Finite-size gap criteria for a 5-state chain with a matrix-product ground state

On an infinite chain with the states |0⟩, |1⟩, |2⟩, |3⟩, |4⟩, Ω has amplitudes ⋯A(s₁)A(s₂)⋯, where
A(0) = [[0,1,0], [0,0,1], [−1,0,0]]
A(1) = [[0,1,0], [0,0,−1], [1,0,0]]
A(2) = [[1,0,0], [0,1,0], [0,0,1]]
A(3) = [[0,1,0], [0,0,−1], [−1,0,0]]
A(4) = [[0,0,1], [1,0,0], [0,−1,0]]
In H = Σhᵢ, each h projects 2 adjacent sites on the kernel of their density matrix in Ω. Bound the bulk gap Δ.

All bounds are rounded outwards (lower ones down, upper ones up). The percentage width comes from the printed bounds, as does the percentage after “at least”, which is rounded down.

The entries of A(s₁)A(s₂) give the 2-site states that occur in Ω:
(1,1): |04⟩ + |14⟩ + |22⟩ + |34⟩ − |40⟩ + |41⟩ − |43⟩
(1,2): |02⟩ + |12⟩ + |20⟩ + |21⟩ + |23⟩ + |32⟩ − |44⟩
(1,3): |00⟩ − |01⟩ − |03⟩ + |10⟩ − |11⟩ − |13⟩ + |24⟩ + |30⟩ − |31⟩ − |33⟩ + |42⟩
(2,1): −|00⟩ + |01⟩ − |03⟩ + |10⟩ − |11⟩ + |13⟩ + |24⟩ + |30⟩ − |31⟩ + |33⟩ + |42⟩
(2,2): −|04⟩ + |14⟩ + |22⟩ + |34⟩ + |40⟩ + |41⟩ + |43⟩
(2,3): |02⟩ − |12⟩ + |20⟩ − |21⟩ − |23⟩ − |32⟩ + |44⟩
(3,1): −|02⟩ + |12⟩ − |20⟩ + |21⟩ − |23⟩ − |32⟩ − |44⟩
(3,2): −|00⟩ − |01⟩ − |03⟩ + |10⟩ + |11⟩ + |13⟩ − |24⟩ − |30⟩ − |31⟩ − |33⟩ − |42⟩
(3,3): −|04⟩ + |14⟩ + |22⟩ − |34⟩ − |40⟩ + |41⟩ + |43⟩
They span 9 of 25 dimensions. Products of length 2 span all 3×3 matrices and 3 sites have exactly 9 zero-energy states. So on any longer stretch those differ only by their end indices, and Ω is the infinite chain's only one. The range of h is the orthogonal complement, spanned by these orthogonal vectors (squared norms in brackets):
φ₁ = |00⟩ + |13⟩ (2); φ₂ = |01⟩ − |33⟩ (2); φ₃ = |03⟩ + |10⟩ (2); φ₄ = |11⟩ + |24⟩ (2); φ₅ = |30⟩ − |42⟩ (2); φ₆ = |11⟩ − |24⟩ + |30⟩ + |42⟩ (4); φ₇ = |03⟩ − |10⟩ − 2|31⟩ (6); φ₈ = 6|00⟩ + 6|01⟩ − 4|03⟩ + 4|10⟩ + 3|11⟩ − 6|13⟩ − 3|24⟩ − 3|30⟩ − 4|31⟩ + 6|33⟩ − 3|42⟩ (228)
φ₉ = |02⟩ − |20⟩ (2)
φ₁₀ = |04⟩ + |43⟩ (2); φ₁₁ = |14⟩ − |22⟩ (2); φ₁₂ = |14⟩ + |22⟩ − 2|41⟩ (6); φ₁₃ = 3|04⟩ + 2|14⟩ + 2|22⟩ − 6|34⟩ + 6|40⟩ + 2|41⟩ − 3|43⟩ (102)
φ₁₄ = |12⟩ − |21⟩ (2); φ₁₅ = |12⟩ + |21⟩ + 2|44⟩ (6)
φ₁₆ = |23⟩ − |32⟩ (2)

H² is H plus anticommutators, and only those of overlapping terms can be negative. Projectors obey {h₁,h₂} ≥ −c(h₁ + h₂), where c² is the largest eigenvalue x < 1 of h₁h₂. Its distinct blocks with such an x above 0:
On the 47 states connected to |000⟩ h₁ and h₂ have ranks 32 and 32; x = 0.554
On the 39 states connected to |002⟩ h₁ and h₂ have ranks 24 and 24; x = 0.599
On the 39 states connected to |004⟩ h₁ and h₂ have ranks 24 and 24; x = 0.636
So c ≤ 0.798: H² ≥ (1 − 2c)H has coefficient −0.596 and fails.

Finite-size criteria. Let εₘ be the least nonzero level of m consecutive terms. Here ε₃ ≥ 0.1990, so for weights wⱼ the translates of (Σwⱼhⱼ)² sum to at least ε₃(Σwⱼ)²H/3, by Cauchy–Schwarz. That sum counts the products of terms n apart with weight qₙ = Σwⱼwⱼ₊ₙ. Compared with q₁H², it lacks only products of commuting terms, which are ≥ 0, and h² = h bounds its excess.
Knabe's flat weights: w = (1, 1, 1), q = (3, 2, 1), so 2H² + H ≥ (3²/3)·0.1990H, which is empty unless ε₃ > 1/3.
Gosset and Mozgunov's j(m + 1 − j): w = (3, 4, 3), q = (34, 24, 9), so 24H² + 10H ≥ (10²/3)·0.1990H, which is empty unless ε₃ > 3/10.

The transfer map E(X) = ΣA(s)XA(s)ᵀ is [[1,3,1], [1,1,3], [3,1,1]] on X₁₁,X₂₂,X₃₃ and [[1,−1,1], [−1,1,−1], [−1,−1,1]] on X₁₂,X₂₃,X₃₁ (likewise transposed). From x²(x − 1)²(x − 2)²(x − 5)(x² + 2x + 4) = 0 its top eigenvalue is λ = 5, with left eigenvector L = diag(1, 1, 1) and right R = diag(1, 1, 1). The next in modulus is 2, so the correlation length is 1.09.

Upper bound. Superpose, with phases zˣ = e^(ikx), the states in which site x has B in place of A, where B(0) = 0, B(1) = 2e₃₂, B(2) = e₁₂ − e₂₃ + e₃₁, B(3) = e₂₁, B(4) = 2e₂₂ + 2e₃₃ in matrix units eᵢⱼ. A term of H feels only the copies with B under it, and each φ contributes:
φ | N = ⟨φ|BA + zAB⟩ | tr(N†LNR)/‖φ‖²
φ₁ | ze₁₁ − 2e₃₃ | 5/2
φ₂ | −ze₁₁ + (−1+2z)e₂₂ | 3 − 2 cos k
φ₃ | ze₁₁ + 2e₃₃ | 5/2
φ₄ | e₁₁ + e₂₂ + (−1+2z)e₃₃ | 7/2 − 2 cos k
φ₅ | −ze₁₁ + (−1−z)e₂₂ + (−2−z)e₃₃ | 4 + 3 cos k
φ₆ | (−1+z)e₁₁ + (2−3z)e₂₂ + (−1−z)e₃₃ | 17/4 − 3 cos k
φ₇ | ze₁₁ + (−2+4z)e₂₂ − 2e₃₃ | 25/6 − (8/3) cos k
φ₈ | (−3−7z)e₁₁ + (−10+5z)e₂₂ + (5−9z)e₃₃ | 289/228 − (37/57) cos k
φ₉ | (−1−z)e₁₃ + (−1+z)e₂₁ + (−1−z)e₃₂ | 3 + cos k
φ₁₀ | 2ze₁₂ + (−2+2z)e₂₃ + (−2−z)e₃₁ | 17/2 − 2 cos k
φ₁₁ | (−1+z)e₁₂ + (1−z)e₂₃ + (1−z)e₃₁ | 3 − 3 cos k
φ₁₂ | (1−z)e₁₂ + (3−3z)e₂₃ + (−1+z)e₃₁ | 11/3 − (11/3) cos k
φ₁₃ | (2+4z)e₁₂ + (6+12z)e₂₃ + (4+5z)e₃₁ | 241/102 + (100/51) cos k
φ₁₄ | (1−z)e₁₃ + (1−z)e₂₁ + (1−z)e₃₂ | 3 − 3 cos k
φ₁₅ | (−1+3z)e₁₃ + (3−z)e₂₁ + (−1−z)e₃₂ | 11/3 − (5/3) cos k
φ₁₆ | (−1+z)e₁₃ + 2ze₂₁ + (1+z)e₃₂ | 4
The sum 109265/1938 − (17140/969) cos k, over λ²tr(LR) = 75, is the energy per site: 4999/9690 at k = 0. Copies 0,1,2,3 sites apart overlap by 16/15, 17/75, 16/75, 224/1875, and the Fourier sum of all overlaps is the squared norm per site, 178/75. So Δ ≤ 0.218. The single mode Σₓe^(ikx)(Oₓ − ⟨O⟩)Ω with O = |4⟩⟨1| and k = 0 gives 0.763. Optimizing B on 1, 2, 3 sites (36, 180, 900 parameters, 6 s) gives Δ ≤ 0.179, 0.160, 0.158 at k = 0.

The lower bounds from each length follow, but no length makes a finite-size criterion positive. A semidefinite program also finds a γ for which H² − γH splits into positive m-term pieces and positive distant products, so Δ ≥ γ.
m | largest matrix | εₘ ≥ | unknowns in the program | γ | seconds
2 | 47 | 0.2022 | 51 | fails (≈ −0.45) | 0.05
3 | 219 | 0.1990 | 2322 | 0.0978 | 7

So 0.0978 ≤ Δ ≤ 0.158, a width of 38% of the upper bound. The level ε₃ exceeds Δ by at least 25%.